Casimir bounds for a Heisenberg magnet on an infinite square tube

Site i has spin sᵢ and spin vector Sᵢ (ħ = 1). H is the sum of h over all shifts of the site numbers by multiples of 4. Enclose the ground-state energy per cell, e₀, for
  (a) h = 5S₁·S₂ + 5S₁·S₄ + S₁·S₅ + 5S₂·S₃ + S₂·S₆ + 5S₃·S₄ + S₃·S₇ + S₄·S₈, with all spins 5/2
  (b) h = 3S₁·S₂ + S₁·S₄ + 3S₁·S₅ + S₂·S₃ + 3S₂·S₆ + 3S₃·S₄ + 3S₃·S₇ + 3S₄·S₈, with all spins 1

(a) Giving each term its own lowest eigenvalue, e₀ ≥ −210. Larger blocks can do better, and the addition of angular momenta solves some of them. Translates of a term count as the same term.

If the spins of two groups of sites add up to p ≥ q, the scalar product of their spin vectors is at least −q(p + 1). Allowing stars (a site with some of its neighbours), write h as the sum of the left sides in
  4S₁·(S₂ + S₄) ≥ −4·(5/2)·6 = −60
  (1/2)S₅·(S₁ + S₆ + S₈ + S₉) ≥ −(1/2)·(5/2)·11 = −55/4
  (1/2)S₆·(S₂ + S₅ + S₇ + S₁₀) ≥ −55/4
  4S₃·(S₂ + S₄) ≥ −60
  (1/2)S₇·(S₃ + S₆ + S₈ + S₁₁) ≥ −55/4
  (1/2)S₈·(S₄ + S₅ + S₇ + S₁₂) ≥ −55/4
The shared terms add up: 4 + 1/2 + 1/2 = 5 for S₁·S₂, S₁·S₄, S₃·S₄; (1/2)·2 = 1 for S₁·S₅, S₂·S₆, S₃·S₇, S₄·S₈; 1/2 + 4 + 1/2 = 5 for S₂·S₃. So e₀ ≥ −175. Allowing bipartite blocks (two groups with every bond between them) gains nothing.

For an upper bound, take the state, repeated every eight sites, with
  S₁ᶻ = S₃ᶻ = S₆ᶻ = S₈ᶻ = −5/2, S₂ᶻ = S₄ᶻ = S₅ᶻ = S₇ᶻ = 5/2
A bond between separate factors of the state gives ⟨Sᵢᶻ⟩⟨Sⱼᶻ⟩. Two cells give e₀ ≤ [5·(−5/2)·(5/2) + 5·(−5/2)·(5/2) + (−5/2)·(5/2) + 5·(5/2)·(−5/2) + (5/2)·(−5/2) + 5·(−5/2)·(5/2) + (−5/2)·(5/2) + (5/2)·(−5/2) + 5·(5/2)·(−5/2) + 5·(5/2)·(−5/2) + (5/2)·(−5/2) + 5·(−5/2)·(5/2) + (−5/2)·(5/2) + 5·(5/2)·(−5/2) + (5/2)·(−5/2) + (−5/2)·(5/2)]/2 = −150.

Hence −175 ≤ e₀ ≤ −150, a gap of 17% of the trial energy's depth below the spectrum's mean (at 0).

(b) Term by term, e₀ ≥ −40.

Allowing stars, write h as the sum of the left sides in
  (1/2)S₅·(S₁ + S₆ + S₉) ≥ −(1/2)·1·4 = −2
  S₅·(S₁ + S₆ + S₈ + S₉) ≥ −1·5 = −5
  (3/2)S₆·(S₂ + S₅ + S₁₀) ≥ −(3/2)·1·4 = −6
  (1/2)S₇·(S₃ + S₈ + S₁₁) ≥ −2
  S₇·(S₃ + S₆ + S₈ + S₁₁) ≥ −5
  (3/2)S₈·(S₄ + S₇ + S₁₂) ≥ −6
Here (1/2)·2 + 1·2 = 3 for S₁·S₅, S₃·S₇; 1/2 + 1 + 3/2 = 3 for S₁·S₂, S₃·S₄; (3/2)·2 = 3 for S₂·S₆, S₄·S₈. So e₀ ≥ −26. Allowing bipartite blocks gains nothing.

For an upper bound, take the state, repeated every eight sites, with
  S₁ᶻ = S₃ᶻ = S₆ᶻ = S₈ᶻ = −1, S₂ᶻ = S₄ᶻ = S₅ᶻ = S₇ᶻ = 1
Two cells give e₀ ≤ [3·(−1) − 1 + 3·(−1) − 1 + 3·(−1) + 3·(−1) + 3·(−1) + 3·(−1) + 3·(−1) − 1 + 3·(−1) − 1 + 3·(−1) + 3·(−1) + 3·(−1) + 3·(−1)]/2 = −20.

Hence −26 ≤ e₀ ≤ −20, a gap of 30% of the trial energy's depth below the spectrum's mean (at 0).